Partition function of an Ising antiferromagnet on a Möbius ladder of 5 rungs

Spins σ = ±1 on sites a to j have H = −ΣJσσ′ over 15 bonds.
J = −1: ab, af, aj, bc, bg, cd, ch, de, di, ef, ej, fg, gh, hi, ij
Bound ln Z at kT = 2.

Bounds are rounded outwards (lower ones down, upper ones up), and the gaps between them come from the printed numbers.

As a trial state, keep only the tree af, bg, ch, di, ef, ej, fg, gh, hi. Correlations multiply along it, with t = tanh(1/2) = 0.4621, so the other bonds' J⟨σσ⟩ are: ab via fg, t³; aj via fe, t³; bc via gh, t³; cd via hi, t³; de via ihgf, t⁵; ij via hgfe, t⁵. Gibbs–Bogoliubov adds (4t³ + 2t⁵)/T to 10 ln 2 + 9 ln cosh(1/2), so ln Z ≥ 8.230. Retuning the tree's correlations gives 8.602, with gh moving most, to −0.90.

If a random tree contains each bond with probability ρ, then H is the mean of tree models with couplings J/ρ, and convexity bounds ln Z from above. With the two trees
ab, bc, cd, ch, di, ej, fg, gh, ij
ab, af, aj, bc, bg, de, di, ef, hi
equally likely, ln Z ≤ 10 ln 2 + 3 ln cosh(1/2) + 6 ln cosh(1) ≤ 9.895. Over all 1,815 spanning trees, ρ is the effective resistance: 19/33 on af, bg, ch, di, ej; 101/165 on ab, aj, bc, cd, de, ef, fg, gh, hi, ij. That gives 9.752.

Any n sites can hold Σρ ≤ n − 1, and within that limit the best ρ evens out |J|/ρ. The densest part is the whole graph, with Σ|J| = 15 for nine tree bonds. So ln Z ≤ 10 ln 2 + 9 ln cosh(5/6) ≤ 9.751, whatever the signs.

Splitting Z by the relative signs of some spins merges them into one, which feels the sum of their fields. Each line bounds one branch's ln Z with its own best ρ, after any constant ΣJσσ′/T among the merged spins.
a = e: field −b − d − 2f − 2j; 9 ln 2 + 2 ln cosh(1) + 6 ln cosh(11/12) ≤ 9.337
a = −e: field −b + d; 9 ln 2 + 6 ln cosh(3/4) + 2 ln cosh(1/2) ≤ 8.029
a = e = c: field −2b − 2d − 2f − h − 2j; 8 ln 2 + 7 ln cosh(15/14) ≤ 8.970
a = e = −c: field −2f + h − 2j; 8 ln 2 + 2 ln cosh(1) + 3 ln cosh(5/6) + 2 ln cosh(1/2) ≤ 7.593
a = −e = c: field −2b − h; 8 ln 2 + ln cosh(1) + 2 ln cosh(3/4) + 4 ln cosh(1/2) ≤ 6.976
a = −e = −c: field 2d + h; 8 ln 2 + ln cosh(1) + 2 ln cosh(3/4) + 4 ln cosh(1/2) ≤ 6.976
a = e = c = g: field −3b − 2d − 3f − 2h − 2j; 7 ln 2 + 2 ln cosh(3/2) + 4 ln cosh(9/8) ≤ 8.692
a = e = c = −g: field −b − 2d − f − 2j; 7 ln 2 + 3 ln cosh(1) + 3 ln cosh(1/2) ≤ 6.514
a = e = −c = g: field −b − 3f − 2j; 7 ln 2 + ln cosh(3/2) + ln cosh(1) + 4 ln cosh(1/2) ≤ 6.622
a = e = −c = −g: field b − f + 2h − 2j; 7 ln 2 + 3 ln cosh(1) + 3 ln cosh(1/2) ≤ 6.514
a = −e = c = g: field −3b − f − 2h; 7 ln 2 + ln cosh(3/2) + ln cosh(1) + 4 ln cosh(1/2) ≤ 6.622
a = −e = c = −g: field −b + f; 7 ln 2 + 5 ln cosh(1/2) ≤ 5.453
a = −e = −c = g: field −b + 2d − f; 7 ln 2 + ln cosh(1) + 5 ln cosh(1/2) ≤ 5.887
a = −e = −c = −g: field b + 2d + f + 2h; 7 ln 2 + 3 ln cosh(1) + 3 ln cosh(1/2) ≤ 6.514
The table sums Z over these branches and those of further splits, giving each its own retuned tree for the lower bound. The spins are picked greedily for the upper bound, in an untimed search. Gaps are relative to ln Z − 10 ln 2, which by enumeration is 2.168.
spins merged | ln Z ≥ | ln Z ≤ | gap | time
ae | 8.876 | 9.577 | 32% | 0.1 s
aec | 9.006 | 9.392 | 18% | 0.1 s
aecg | 9.066 | 9.218 | 7.0% | 0.1 s
aecgi | 9.099 | 9.100 | 0.046% | 0.04 s

Of five rings of 4 bonds, none is frustrated. Enumeration gives the levels −15 (×2), −9 (×20), −7 (×40), −5 (×80), … and ln Z = 9.099. Bethe's choice ρ = 1 gives 8.733, which the bounds already show to be too low. At other temperatures, without branching, ln Z is bounded as follows.
T | tree ≥ | exact | reweighted ≤
8 | 7.00 | 7.05 | 7.13
4 | 7.22 | 7.42 | 7.70
1 | 15.70 | 15.73 | 16.01
1/2 | 30.69 | 30.69 | 30.71